Closed-form bounds for a C₁₃H₁₃ non-Kekulé triradical with one hexagon in the Hubbard model

The molecule is C₁₃H₁₃, with the SMILES [CH2]C(=C)C(=C)c1cc([CH2])cc([CH2])c1. Its 13 carbons, numbered in that order, have one π orbital each, and the 13 bonds are 1–2–3, 4–5, 6–7–8–9, 10–11–12, 2–4, 4–6, 6–13, 8–10 and 11–13. The Hamiltonian is H = −t Σ hᵢⱼ + U Σ nᵢ↑nᵢ↓, where hᵢⱼ = Σσ (c†ᵢσ cⱼσ + h.c.) hops along a bond. Here t = 1 and U = 8, so energies are in units of t.

We bracket E₀, the lowest energy of this finite lattice model with 13 π electrons, from the bond graph and its spectrum. Working figures are rounded, while bounds come from interval arithmetic.

Bounds are rounded outwards (lower ones down, upper ones up), and working figures to the nearest. Gaps and percentages come from the printed bounds.

The graph is bipartite, with the eight atoms 1, 3, 4, 7, 9, 10, 12 and 13 on one sublattice and five on the other, so by Lieb's theorem the ground state has spin 3/2. Its adjacency matrix A has three zero eigenvalues, and the others are ±x, where y = x² solves y⁵ − 13y⁴ + 60y³ − 120y² + 100y − 24 = 0. So x = 2.3194, 1.9159, 1.4142, 1.2491 and 0.6241. Dropping the repulsion gives E₀ ≥ −2Σx ≥ −15.046.

Langer and Mattis's bound splits H − 26 by spin, into two copies of Tσ + 2Σsᵢ(nᵢσ − ½), where Tσ is one spin's hopping and sᵢ = 2nᵢ,−σ − 1 = ±1 is conserved. With s the diagonal matrix of those signs, each is at least −½tr√(A² + 4 − 2(As + sA)). Changing sign on one sublattice reverses only the last term, so by concavity it can be dropped:
E₀ ≥ 26 − tr√(A² + 4) ≈ 26 − 2(3.0626 + 2.7696 + 2.4495 + 2.3580 + 2.0951) − 3×2 = −5.4696, and the certified bound is E₀ ≥ −5.470.

Counting closed walks avoids the eigenvalues. From tr A² = 26, Jensen's inequality gives E₀ ≥ 26 − 13√(2 + 4) ≥ −5.844. The graph has 13 bonds, 18 two-bond paths, 20 three-bond paths, five three-armed stars and one 6-cycle, so tr A⁴ = 2×13 + 4×18 = 98 and tr A⁶ = 2×13 + 12×18 + 6×20 + 12×5 + 12×1 = 434. The Gauss rule with these moments of y = x² has nodes at the roots of 299y² − 1547y + 840, 0.6164 and 4.5575, with weights 8.4361 and 4.5639. It can only overestimate √(y + 4), whose fourth derivative is negative, so E₀ ≥ −5.477, which recovers 98% of the 0.374 that Jensen lost.

For upper bounds, let the two spins fill the negative levels of −A with opposite staggered potentials ±Δ. At Δ = 3.8, with ω = √(x² + Δ²), each eigenvalue ±x contributes −x²/ω to the hopping energy and Δ/ω to the total staggered moment.

x | eigenvalues | ω | x²/ω | Δ/ω
2.3194 | 2 | 4.4519 | 1.2084 | 0.8536
1.9159 | 2 | 4.2557 | 0.8625 | 0.8929
1.4142 | 2 | 4.0546 | 0.4933 | 0.9372
1.2491 | 2 | 4.0000 | 0.3901 | 0.9500
0.6241 | 2 | 3.8509 | 0.1011 | 0.9868
0.0000 | 3 | 3.8000 | 0.0000 | 1.0000

The hopping energy is −6.1108, and the moment per atom is m = 0.94162. Each atom's double occupancy is (1 − mᵢ²)/4, and uneven moments only lower the total, so this spin-density wave's repulsion is at most 26(1 − m²) ≈ 2.9471, and E₀ ≤ −3.163. A self-consistent unrestricted determinant reaches −3.180, with |n↑ − n↓| = 0.97 (1, 3, 5, 9, 12), 0.94 (7, 10, 13) and 0.91 (2, 4, 6, 8, 11) on the atoms in brackets.

A product of singlets puts the six-electron ground state on the hexagon {6, 7, 8, 10, 11, 13} (at most −2.0481) and the two-electron one on 2–3 and 4–5 (4 − √20 = −0.4721 each), and leaves one electron on each of atoms 1, 9 and 12. The other five bonds average to zero, so E₀ ≤ −2.992.

With the unrestricted determinant, −5.470 ≤ E₀ ≤ −3.180, a gap of 72% of that state's binding energy from separate atoms. Redoing the closed-form constructions at other U gives:

U | E₀ ≥ | ≤ spin-density wave | ≤ product of singlets | gap to the best of these
0.5 | −13.859 | −13.521 | −10.806 | 2.5%
1 | −12.795 | −12.043 | −9.724 | 6.2%
2 | −10.996 | −9.371 | −7.881 | 17%
4 | −8.396 | −5.873 | −5.325 | 43%
16 | −3.081 | −1.613 | −1.552 | 91%